A quantum dot of six unit cubes in two layers

Layer 1:
· · ·
A B ·
· C ·

Layer 2:
· D ·
· E F
· · ·

Layers are stacked along z, with x to the right and y up the page. Bound the lowest eigenvalue λ of the continuum −∇² in the union of A to F, with ψ = 0 on its surface. Is the seven-point finite-difference eigenvalue a bound here?

Bounds are rounded outwards (lower ones down, upper ones up). Gaps come from the printed bounds.

Enlarging the dot lowers λ, so the enclosing 3×3×2 box gives λ ≥ π²(1/9 + 1/9 + 1/4) ≥ 4.660. The ball of the same volume 6, with a radius just under 1.1273, lies lower too (Faber–Krahn), so λ ≥ π²/1.1273² ≥ 7.766. Along a wall-to-wall chord of length ℓ, the kinetic energy is at least π²/ℓ² per unit probability. Summed over the axis-parallel chords through a point, 1/ℓ² is 1/4 + 1/4 + 1/4 = 3/4 in B and E; 1/4 + 1 + 1 = 9/4 in A, C, D and F. So λ ≥ 3π²/4 ≥ 7.402.

A plane section, which costs at least its own lowest level (certified separately), can replace two of the chords. Each cube then pays for its section and for the chord normal to it.

normal | sections and their lower bounds | a cheapest cube | λ ≥
x | BCDE 8.58; A, F 19.73 | B: 8.58 + π²/4 | 11.04
y | ABEF 8.58; C, D 19.73 | B: 8.58 + π²/4 | 11.04
z | ABC, DEF 9.58 | B: 9.58 + π²/4 | 12.04

The inscribed 2×1×1 box AB gives λ ≤ 9π²/4 ≤ 22.21. A better trial state mixes the normalized ground states of four boxes, each extended by zero: u₁ on AB (2×1×1, level 22.21), u₂ on BC (1×2×1, level 22.21), u₃ on BE (1×1×2, level 22.21) and u₄ on DE (1×2×1, level 22.21). Where they overlap, (∫uᵢuⱼ, ∫∇uᵢ·∇uⱼ) is (0.360, 5.34) for u₁u₂, u₁u₃, u₂u₃ and u₃u₄. These are rounded to the safe side, and ψ = 9u₁ + 9u₂ + 10u₃ + 5u₄ has ∫ψ² ≥ 510.92 and ∫|∇ψ|² ≤ 9695.75, so λ ≤ 18.98.

Hersch's method gives each shared face its own number p, and adds p∫ψ² over that face to the energy on one side and −p∫ψ² on the other, which changes nothing in total. Each cube then separates into intervals with these Robin coefficients at their ends (∞ at walls), and λ is at least the lowest cube's level. The table gives each interval's two coefficients and its ground state, with rounded constants and coordinates measured within the cube, and adds up the exact levels, each rounded down.

cube | x ends: ground state | y | z | level ≥
A | (∞, −2.5): sinh(2.46x) | (∞, ∞): sin(πy) | (∞, ∞): sin(πz) | −6.08 + 9.86 + 9.86 = 13.64
B | (2.5, ∞): sin(2.38(1−x)) | (2.5, ∞): sin(2.38(1−y)) | (∞, 0): sin(πz/2) | 5.66 + 5.66 + 2.46 = 13.78
C | (∞, ∞): sin(πx) | (∞, −2.5): sinh(2.46y) | (∞, ∞): sin(πz) | 9.86 − 6.08 + 9.86 = 13.64
D | (∞, ∞): sin(πx) | (−2.5, ∞): sinh(2.46(1−y)) | (∞, ∞): sin(πz) | 9.86 − 6.08 + 9.86 = 13.64
E | (∞, 2.5): sin(2.38x) | (∞, 2.5): sin(2.38y) | (0, ∞): cos(πz/2) | 5.66 + 5.66 + 2.46 = 13.78
F | (−2.5, ∞): sinh(2.46(1−x)) | (∞, ∞): sin(πy) | (∞, ∞): sin(πz) | −6.08 + 9.86 + 9.86 = 13.64

Hence λ ≥ 13.64, set by A, C, D and F, which beats the planes' 12.04. Subdividing tightens this. Each row below uses the optimal p on its grid for the lower bound, and Rayleigh–Ritz with piecewise triquadratic functions for the upper one. Graded parts grow as 1:3:5 from both ends.

parts per side | numbers p | functions | lower | upper | gap/upper | time
1 | 5 | 11 | 13.77 | 16.51 | 17% | 10 ms
2 equal | 92 | 207 | 14.60 | 16.15 | 9.6% | 30 ms
4 equal | 944 | 2303 | 15.24 | 15.98 | 4.6% | 0.2 s
4 graded | 944 | 2303 | 15.42 | 15.93 | 3.2% | 0.2 s
6 graded | 3420 | 8591 | 15.64 | 15.90 | 1.6% | 1.2 s

On a box, the seven-point Laplacian always underestimates λ. On this region it gives, in floating point:

spacing | inner points | eigenvalue | verdict
1/2 | 11 | 15.46 | too low
1/3 | 68 | 16.11 | too high
1/4 | 207 | 16.20 | too high
1/6 | 875 | 16.17 | too high
1/8 | 2303 | 16.11 | too high
1/12 | 8591 | 16.04 | too high

It errs on both sides, so it is no bound of either kind.